Barta bounds for the 2pπ level of BHe⁶⁺ at R = 0.5

An electron in ℝ³ has H = −½Δ − 5/r_A − 2/r_B in atomic units, with A and B fixed 0.5 apart. With ξ = (r_A+r_B)/0.5 and η = (r_B−r_A)/0.5, 2pπ is ρe^(iφ)f(ξ)g(η), in cylindrical ρ and φ, where f has no node and g has no node. We enclose its energy E without any integral.

Bounds are rounded outwards (lower ones down, upper ones up). Gaps come from the printed bounds.

The atomic ψ = ρe^(iφ)exp(−(5/2)r_A) has Hψ/ψ = −25/8 − 2/r_B, which has no floor. With both cusps, ρe^(iφ)exp(−(5/2)r_A − r_B) has Hψ/ψ = −29/8 − (5/2)cos θ, where AB subtends θ at the electron, so −49/8 ≤ E ≤ −9/8.

For E = −8p², 2r_Ar_B(H−E) acts on fg as the sum of
X = −(ξ²−1)∂² − 4ξ∂ + p²(ξ²−1) − 3.5ξ and Y = −(1−η²)∂² + 4η∂ + p²(1−η²) − 1.5η.
X's lowest eigenvalue α and Y's lowest β grow with p and cancel at 2pπ, so α + β ≥ 0 at some p proves E ≥ −8p². By Barta's inequality they lie within the ranges of Xf/f and Yg/g for positive trial functions.

From below, take p = 0.834, t = (ξ−1)/(ξ+1) in [0,1), and f = (ξ+1)^(0.1) e^(−0.834ξ)h(t). Then Xf/f has the term (1.668×2.1 − 3.5)ξ ≥ 0.0028, and the rest is −0.3668 − 0.11t − [t(1−t)²h″ + (2 − 5.136t − 0.2t²)h′]/h. Put h = exp(∫v dt) with v = 0.02. That makes the rest
−0.4068 − 0.0077t + 0.0048t² − 0.0004t³,
whose turning and end values are −0.4068 at t = 0, −0.4101 at 0.90 and −0.4101 at 1. Adding the ξ term's 0.0028, α ≥ −0.408.
Put g = exp(∫v dη) with v = 0.39 + 0.12η. Then Yg/g = 0.6956 − 1.5η − 0.6956η² − (1−η²)(0.2721 + 0.0936η + 0.0144η²) + 4η(0.39 + 0.12η)
= 0.4235 − 0.0336η + 0.0421η² + 0.0936η³ + 0.0144η⁴,
whose turning and end values are 0.4200 at η = −1, 0.4405 at −0.58, 0.4191 at 0.22 and 0.5400 at 1. So β ≥ 0.419, α + β ≥ 0.011, and E ≥ −8(0.834)² ≥ −5.565. Here and below, coefficients are shown rounded, but each step and value uses the exact ones.

From above, take p = 0.828, and f = (ξ+1)^(0.11) e^(−0.828ξ)h(t). Then Xf/f has the term (1.656×2.11 − 3.5)ξ ≤ −0.00584, and the rest is −0.4022 − 0.1221t − [t(1−t)²h″ + (2 − 5.092t − 0.22t²)h′]/h. Put h = exp(∫v dt) with v = 0.02. That makes the rest
−0.4422 − 0.0207t + 0.0052t² − 0.0004t³,
which runs from −0.4422 at t = 0 to −0.4580 at 1. Adding the ξ term's −0.00584, α ≤ −0.448.
Put g = exp(∫v dη) with v = 0.39 + 0.09η. Then Yg/g = 0.6856 − 1.5η − 0.6856η² − (1−η²)(0.2421 + 0.0702η + 0.0081η²) + 4η(0.39 + 0.09η)
= 0.4435 − 0.0102η − 0.0916η² + 0.0702η³ + 0.0081η⁴,
whose turning and end values are 0.3000 at η = −1, 0.4438 at −0.05, 0.4159 at 0.82 and 0.4200 at 1. So β ≤ 0.444, α + β ≤ −0.004, and E ≤ −8(0.828)² ≤ −5.484.

At p = 0.834, α's floor −0.408 becomes −0.48 without the coefficient 0.02. At p = 0.834, β's floor 0.419 becomes −1.02 without the coefficient 0.39 and −0.06 without the coefficient 0.12. Without (ξ+1)^(0.1), Xf/f would fall like −0.164ξ and give no bound.

Tuning p and the polynomials in the two exponents, of the listed degrees in t and η, gives these bounds on E. It starts from a fit to the finite-difference results below. The slack is how far the floors lie under α and β at the true p.
degrees | lower | upper | gap/(−E) | slack under α, β | time
0, 0 | −9.15 | −4.12 | 91% | 0.07, 2 | 6 ms
0, 1 | −6.13 | −5.34 | 14% | 0.07, 0.4 | 50 ms
1, 2 | −5.543 | −5.511 | 0.58% | 0.0001, 0.01 | 90 ms
1, 3 | −5.5265 | −5.5248 | 0.031% | 0.0001, 0.0001 | 90 ms
2, 4 | −5.52625 | −5.52602 | 0.0042% | <10⁻⁶, 8×10⁻⁵ | 0.1 s
3, 6 | −5.5261458 | −5.5261447 | 2.0×10⁻⁵% | <10⁻⁶, <10⁻⁶ | 0.2 s

Finite differences, uncertified, give E ≈ −5.52615 and α = −β ≈ −0.4316. At degree 2, the best Yg/g touches its floor at −1.00 (weight 0.14) and 0.35 (weight 0.86), the weights being the Lagrange multipliers of the search for the highest floor. As a distribution these have ⟨η⟩ = 0.16 and ⟨η²⟩ = 0.25, against the true 0.16 and 0.22.